30 free fermions in a floor plan of seven rectangles

· A · ·
· B C D
E F G ·

The lettered columns are 2, 2, 2 and 1 wide, and the rows, from the top, 2, 2 and 2 high. Spinless fermions fill the lowest 30 levels λₙ of the continuum −∇² in their union, which has hard walls. Bound each level and the total energy. Is Weyl's two-term formula a bound?

Bounds are rounded outwards (lower ones down, upper ones up). Gaps and percentages come from the printed numbers.

With area 26, the Li–Yau bound on the sum is 2π×30²/26 ≥ 217.4. Cutting the region into rectangles, and freeing each side that isn't entirely wall, lowers every level. A rectangle's levels are π² times the sum of (half-waves/length)² along x and y:

piece | size | hard on | levels/π²
A | 2×2 | left, right, top | (1/2)² + (1/4)² = 5/16; (1/2)² + (3/4)² = 13/16; 1 + (1/4)² = 17/16; 1 + (3/4)² = 25/16; too high: (1/2)² + (5/4)² = 29/16
B | 2×2 | left | (1/4)² + 0 = 1/16; (1/4)² + (1/2)² = 5/16; (3/4)² + 0 = 9/16; (3/4)² + (1/2)² = 13/16; (1/4)² + 1 = 17/16; (3/4)² + 1 = 25/16; (5/4)² + 0 = 25/16; too high: (5/4)² + (1/2)² = 29/16
CD | 3×2 | right, top | (1/6)² + (1/4)² = 13/144; (1/2)² + (1/4)² = 5/16; (1/6)² + (3/4)² = 85/144; (5/6)² + (1/4)² = 109/144; (1/2)² + (3/4)² = 13/16; (5/6)² + (3/4)² = 181/144; (7/6)² + (1/4)² = 205/144; too high: (1/6)² + (5/4)² = 229/144
EFG | 6×2 | left, right, bottom | (1/6)² + (1/4)² = 13/144; (1/3)² + (1/4)² = 25/144; (1/2)² + (1/4)² = 5/16; (2/3)² + (1/4)² = 73/144; (1/6)² + (3/4)² = 85/144; (1/3)² + (3/4)² = 97/144; (5/6)² + (1/4)² = 109/144; (1/2)² + (3/4)² = 13/16; (2/3)² + (3/4)² = 145/144; 1 + (1/4)² = 17/16; (5/6)² + (3/4)² = 181/144; (7/6)² + (1/4)² = 205/144; 1 + (3/4)² = 25/16; too high: (1/6)² + (5/4)² = 229/144

Hard partitions raise every level:

piece | size | levels/π²
A, E | 2×2 | (1/2)² + (1/2)² = 1/2; (1/2)² + 1 = 5/4; 1 + (1/2)² = 5/4; 1 + 1 = 2; too high: (1/2)² + (3/2)² = 5/2
BCFG | 4×4 | (1/4)² + (1/4)² = 1/8; (1/4)² + (1/2)² = 5/16; (1/2)² + (1/4)² = 5/16; (1/2)² + (1/2)² = 1/2; (1/4)² + (3/4)² = 5/8; (3/4)² + (1/4)² = 5/8; (1/2)² + (3/4)² = 13/16; (3/4)² + (1/2)² = 13/16; (1/4)² + 1 = 17/16; 1 + (1/4)² = 17/16; (3/4)² + (3/4)² = 9/8; (1/2)² + 1 = 5/4; 1 + (1/2)² = 5/4; (3/4)² + 1 = 25/16; 1 + (3/4)² = 25/16; (1/4)² + (5/4)² = 13/8; (5/4)² + (1/4)² = 13/8; (1/2)² + (5/4)² = 29/16; (5/4)² + (1/2)² = 29/16; 1 + 1 = 2; too high: (3/4)² + (5/4)² = 17/8
D | 1×2 | 1 + (1/2)² = 5/4; 1 + 1 = 2; too high: 1 + (3/2)² = 13/4

Crouzeix–Raviart levels μₙ on triangles of diameter at most h give 1/λₙ ≤ 1/μₙ + (0.1893h)² (Liu). This proves λ₃₆ ≥ 21.9, which lets the Lehmann–Goerisch method turn 35 piecewise polynomial Ritz functions into lower bounds. Level by level, there are four lower bounds and two upper ones:

n | ≥ cut | ≥ enclosing 7×6 box | ≥ Liu | ≥ Lehmann | ≤ Ritz | ≤ partitioned
1 | 0.61 | 0.47 | 1.07 | 1.08183 | 1.08184 | 1.24
2 | 0.89 | 1.07 | 2.38 | 2.40370 | 2.40371 | 3.09
3 | 0.89 | 1.29 | 2.55 | 2.56577 | 2.56579 | 3.09
4 | 1.71 | 1.90 | 3.35 | 3.37103 | 3.37104 | 4.94
5 | 3.08 | 2.08 | 3.78 | 3.79780 | 3.79781 | 4.94
6 | 3.08 | 2.66 | 4.48 | 4.51139 | 4.51140 | 4.94
7 | 3.08 | 2.90 | 5.28 | 5.32236 | 5.32238 | 6.17
8 | 3.08 | 3.27 | 5.76 | 5.80315 | 5.80317 | 6.17
9 | 5.00 | 3.49 | 6.08 | 6.12695 | 6.12697 | 8.02
10 | 5.55 | 4.28 | 7.10 | 7.16271 | 7.16273 | 8.02
11 | 5.82 | 4.31 | 7.85 | 7.91635 | 7.91636 | 10.49
12 | 5.82 | 4.58 | 8.50 | 8.59322 | 8.59325 | 10.49
13 | 6.64 | 5.19 | 8.69 | 8.78112 | 8.78115 | 11.11
14 | 7.47 | 5.30 | 9.70 | 9.82531 | 9.82536 | 12.34
15 | 7.47 | 5.69 | 10.41 | 10.52452 | 10.52457 | 12.34
16 | 8.01 | 6.13 | 10.43 | 10.55187 | 10.55192 | 12.34
17 | 8.01 | 6.19 | 11.12 | 11.24586 | 11.24592 | 12.34
18 | 8.01 | 7.05 | 11.46 | 11.60163 | 11.60169 | 12.34
19 | 8.01 | 7.50 | 11.93 | 12.07835 | 12.07841 | 12.34
20 | 9.93 | 7.52 | 12.18 | 12.33697 | 12.33703 | 12.34
21 | 10.48 | 7.60 | 12.85 | 13.03828 | 13.03841 | 15.43
22 | 10.48 | 7.65 | 13.80 | 14.03139 | 14.03150 | 15.43
23 | 10.48 | 8.34 | 14.32 | 14.55760 | 14.55775 | 16.04
24 | 12.40 | 8.66 | 14.83 | 15.05554 | 15.05582 | 16.04
25 | 12.40 | 9.42 | 15.17 | 15.40360 | 15.40395 | 17.89
26 | 14.05 | 9.71 | 15.73 | 15.98437 | 15.98467 | 17.89
27 | 14.05 | 10.07 | 16.35 | 16.63449 | 16.63501 | 19.74
28 | 15.42 | 10.07 | 16.70 | 17.01635 | 17.01667 | 19.74
29 | 15.42 | 10.14 | 17.13 | 17.44865 | 17.44941 | 19.74
30 | 15.42 | 10.67 | 18.57 | 18.94002 | 18.94191 | 19.74

Below, bracketing sums the cut and partitioned columns, and the finer Liu row and the last row sum theirs. The other rows are separate runs. Rows with a polynomial degree use Lehmann–Goerisch and Ritz, on meshes that are plain or graded towards the re-entrant corners. Liu's totals are compared with the last upper bound.

method | size | total ≥ | total ≤ | gap/upper | time
bracketing | 4 and 4 pieces | 232 | 347 | 33% | –
Liu, h = 0.56 | 586 edges | 251.1 | – | 17% | 0.2 s
Liu, h = 0.14 | 9688 edges | 299.5 | – | 1.4% | 2.5 s
degree 2 | 179 functions | no bound, as Ritz value 35 is 24.38 | 319.2 | – | 10 ms
degree 3 | 421 functions | 297.9 | 305.1 | 2.4% | 70 ms
degree 3, graded | 727 functions | 299.9 | 304.7 | 1.6% | 0.1 s
degree 5, graded | 2951 functions | 303.7121 | 303.7176 | 0.0018% | 0.4 s

With perimeter 26, Weyl's (26λ − 26√λ)/(4π) = n − 1/2 gives 1.44, 2.21, 2.92, 3.59, 4.23, 4.86, 5.48, 6.09, 6.70, 7.29, 7.88, 8.47, 9.05, 9.63, 10.2, 10.8, 11.3, 11.9, 12.5, 13.0, 13.6, 14.2, 14.7, 15.3, 15.8, 16.4, 16.9, 17.5, 18.0, 18.6. It is over 0.6% too high for n = 1, 3, 4, 5, 6, 7, 8, 9, 10, 13, 16, 18, 19, 20, 21, 22, 23, 24, 25, 26, 27, 28 and 29 and over 0.6% too low for n = 2, 12, 14, 15 and 30, so it bounds the levels from neither side. Its total is 311.